Two-electron density-matrix bounds for triplet AuN at 3.2 Å, (12e, 8o)

The bond is stretched from 1.88 to 3.2 Å. H is the Coulomb Hamiltonian of 12 electrons in the 8 natural orbitals of a ³A₂ CASSCF/def2-TZVP (core potential on Au) solution, with 7 inner orbitals (4 a₁, 1 a₂, 1 b₁, 1 b₂) kept full. This finite model is defined by its integrals in double precision, and its lower bounds say nothing about the continuum.

Orbitals (C2v labels; main atomic weights):
1 (a₁): σ; Au 5d 83%, N 2s 17%
2 (b₁), 3 (b₂): Au 5dπ
4 (a₁): mainly s (σ); N 2s 83%, Au 5d 17%
5 (a₁): σ; N 2p 53%, Au 6s 46%
6 (b₁), 7 (b₂): N 2pπ
8 (a₁): σ*; Au 6s 54%, N 2p 46%

The determinant Φ with occupations |22222110⟩ and unpaired spins up lies at −189.0432 hartree. E is H's lowest triplet eigenvalue, in millihartree (mEh) from there, and −E will be called the correlation energy. How closely does each positivity condition bound E, and what does it forbid?

Energy bounds are rounded outwards (lower ones down, upper ones up). The gaps and percentages that follow come from the printed numbers, and are rounded up where marked ≤ and down where marked ≥.

⟨H⟩ is linear in the one- and two-electron density matrices (the moments), so its minimum under conditions that every state obeys is a lower bound, here certified in interval arithmetic. The minimizing moments are called the optimum. With annihilators a, occupations n = a†a and their total N, ⟨B†B⟩ ≥ 0 for any linear combination B of monomials aa (D), a†a† (Q) or a†a (G). For aaa (T1) or a†aa (T2), the three-electron terms cancel in ⟨B†B + BB†⟩ ≥ 0. With S_z = S = 1, the sum rules are ⟨X(N↑ − 7)⟩ = ⟨X(N↓ − 5)⟩ = ⟨XS₊⟩ = 0 for X = 1 or a†a. They fix 21 ↑↑, 35 ↑↓ and 10 ↓↓ electron pairs, and 0, 3 and 3 hole pairs. The 876 distinct moments fill blocks of these sizes.
operators | A₁ | A₂ | B₁ | B₂
D, Q, ΔS_z = 0 | 24 | 8 | 16 | 16
D, Q, ΔS_z = ±1 | 8 | 4 | 8 | 8
G, ΔS_z = 0 | 48 | 16 | 32 | 32
G, ΔS_z = ±1 | 24 | 8 | 16 | 16
T1, ΔS_z = ±1/2 | 64 | 48 | 56 | 56
T1, ΔS_z = ±3/2 | 12 | 16 | 14 | 14
T2, ΔS_z = ±1/2 | 224 | 144 | 184 | 184
T2, ΔS_z = ±3/2 | 64 | 48 | 56 | 56

H couples Φ by V = 43 mEh to a function with occupations |22221111⟩ that lies Δ = 31 above it, so those two alone reach about Δ/2 − √(V² + Δ²/4) = −30. Full CI (96 ³A₂ functions) gives a state Ψ with the leading weights |22222110⟩ 0.479, |22221111⟩ 0.287, |22220112⟩ 0.234 and occupations 2.000, 2.000, 2.000, 2.000, 1.245, 1.000, 1.000, 0.756. With such a weight, Φ may lie well above the Hartree–Fock determinant, which would make relative gaps look smaller. Ψ proves E ≤ −145.5538 and is numerically exact, so a lower bound's gap to that is its own slack. Among cheaper upper bounds, CISD (47 functions) gives −145.5466 and CISDT (84 functions) gives −145.5538, with excitations counted by orbital occupations.

In the ladder, Pauli caps each spin orbital at one electron. An eigenvalue is the least value of a condition's mean square over B with coefficients of norm 1, and the last column has those below −10⁻⁵ of the next two conditions, at each optimum.
conditions | E ≥ | gap | gap over −E | seconds | eigenvalues
D | −14670 | 14524.4462 | 9979% | 0.7 | Q −5.0, G −31
D+Pauli | −12091 | 11945.4462 | 8207% | 0.8 | Q −1.0, G −9.0
DQ | −283.3 | 137.7462 | 95% | 0.8 | G −0.77, T1 −0.50
DG | −167.2 | 21.6462 | 15% | 1.3 | Q −0.15, T1 −0.089
DQG | −145.5841 | 0.0303 | 0.021% | 1.7 | T1 −0.00002, T2 −0.00014
DQG+T1 | −145.5832 | 0.0294 | 0.020% | 3.4 | T2 −0.00014
DQG+T2 | −145.5539 | 0.0001 | ≤ 0.000069% | 19 | –
DQG+T1+T2 | −145.5539 | 0.0001 | ≤ 0.000069% | 22 | –

D alone lets orbital 1 [σ] hold 5.93 electrons, and Pauli closes 18% of the D gap.

The D+Pauli optimum violates Q, for example on orbitals 2, 3 [Au 5dπ]. For B = a†₂↑a†₃↑, B†B = (1−n₂↑)(1−n₃↑) = 1 − n₂↑ − n₃↑ + n₂↑n₃↑ has the rounded mean 0.000 in Ψ, but −1.000 in that optimum. In all, Q closes 99% of the D+Pauli gap. Imposing this inequality alone gives E ≥ −11428, or 5.6% of the gain from Q. All of Q on these 2 orbitals gives E ≥ −10143, or 16% of that gain.

The DQ optimum violates G, for example on orbitals 5 [σ] and 8 [σ*]. For B = a†₅↓a₈↓, B†B = (1−n₅↓)n₈↓ = n₈↓ − n₅↓n₈↓ has the mean 0.306 in Ψ, but −0.299 in that optimum. In all, G closes 99.98% of the DQ gap. Imposing this inequality alone gives E ≥ −282.9, or 0.3% of the gain from G. All of G on these 2 orbitals gives E ≥ −281.9, or 1.0% of that gain.

The DG optimum violates Q, for example on orbital 2 [Au 5dπ]. For B = a†₂↑a†₂↓, B†B = (1−n₂↑)(1−n₂↓) = 1 − n₂↑ − n₂↓ + n₂↑n₂↓ has the rounded mean 0.000 in Ψ, but −0.027 in that optimum. In all, Q closes 99.9% of the DG gap. Imposing this inequality alone gives E ≥ −166.5, or 3.2% of the gain from Q.

T1 closes 3.0% of the DQG gap. Its eigenvalue −0.00002 at that optimum belongs to B = 0.81 a₈↓a₈↑a₅↓ + 0.57 a₈↓a₅↓a₅↑ + …

The DQG optimum violates T2, for example on orbitals 1 [σ], 4 [mainly s (σ)], 5 [σ] and 8 [σ*]. Take B₁ = a†₄↑a₈↓a₅↓ and B₂ = a†₄↑a₄↓a₁↓ (braces are anticommutators).
rounded mean of | Ψ | DQG
{B₁†, B₁} = (1−n₄↑)n₅↓n₈↓ + n₄↑(1−n₅↓)(1−n₈↓) = n₄↑ − n₄↑n₅↓ − n₄↑n₈↓ + n₅↓n₈↓ | 0.143674 | 0.143601
{B₂†, B₂} = n₁↓(1−n₄↑)n₄↓ + (1−n₁↓)n₄↑(1−n₄↓) | 0.000005 | 0.000014
{B₁†, B₂} = [(1−n₄↑) + n₄↑]a†₅↓a†₈↓a₄↓a₁↓ = a†₅↓a†₈↓a₄↓a₁↓ | 0.000689 | 0.002430
In the last column the cross term's size exceeds the Cauchy–Schwarz limit √(0.143601×0.000014) = 0.001418. For B = B₁ − 39B₂, ⟨B†B + BB†⟩ = 0.143601 + 1521×0.000014 − 78×0.002430 = −0.024645, against 0.097537 in Ψ. In all, T2 closes 99.7% of the DQG gap. Imposing this 2×2 block alone gives E ≥ −145.5834, or 2.3% of the gain from T2. All of T2 on these 4 orbitals gives E ≥ −145.5806, or 12% of that gain.

T2 closes 99.7% of the DQG+T1 gap. Its eigenvalue −0.00014 at that optimum belongs to B = 0.34 n₄↓a₅↓ + 0.28 n₄↑a₅↓ + 0.26 n₆↓a₅↓ + 0.26 n₇↓a₅↓ + 0.21 n₄↓a₈↓ + …

The optima's moments, here and above, are uncertified. In this selection, n with no arrow counts both spins, and S is an orbital's spin.
rounded mean of | Ψ | DQG+T1+T2 | DQG+T1 | DQG | DQ
n₁ | 2.000 | 2.000 | 2.000 | 2.000 | 1.866
n₂, n₃ | 2.000 | 2.000 | 2.000 | 2.000 | 1.590
n₄ | 2.000 | 2.000 | 2.000 | 2.000 | 1.964
n₅ | 1.245 | 1.245 | 1.245 | 1.245 | 1.299
n₆, n₇ | 1.000 | 1.000 | 1.000 | 1.000 | 1.294
n₈ | 0.756 | 0.756 | 0.755 | 0.755 | 1.102
a†₈↑a†₈↓a₅↓a₅↑ | −0.335 | −0.335 | −0.335 | −0.335 | −0.221
a†₈↑a†₈↓a₄↓a₄↑ | −0.007 | −0.007 | −0.007 | −0.007 | −0.004
a†₅↑a†₅↓a₄↓a₄↑ | 0.005 | 0.005 | 0.005 | 0.005 | 0.003
S₆·S₇ | 0.250 | 0.250 | 0.250 | 0.250 | 0.001
S₅·S₆ | −0.072 | −0.072 | −0.072 | −0.072 | −0.099

So −145.5539 ≤ E ≤ −145.5538. CISD provably holds at least 145.5466/145.5841 ≥ 99.9% of the correlation energy by DQG, and 145.5466/145.5539 ≥ 99.9% by DQG+T1+T2.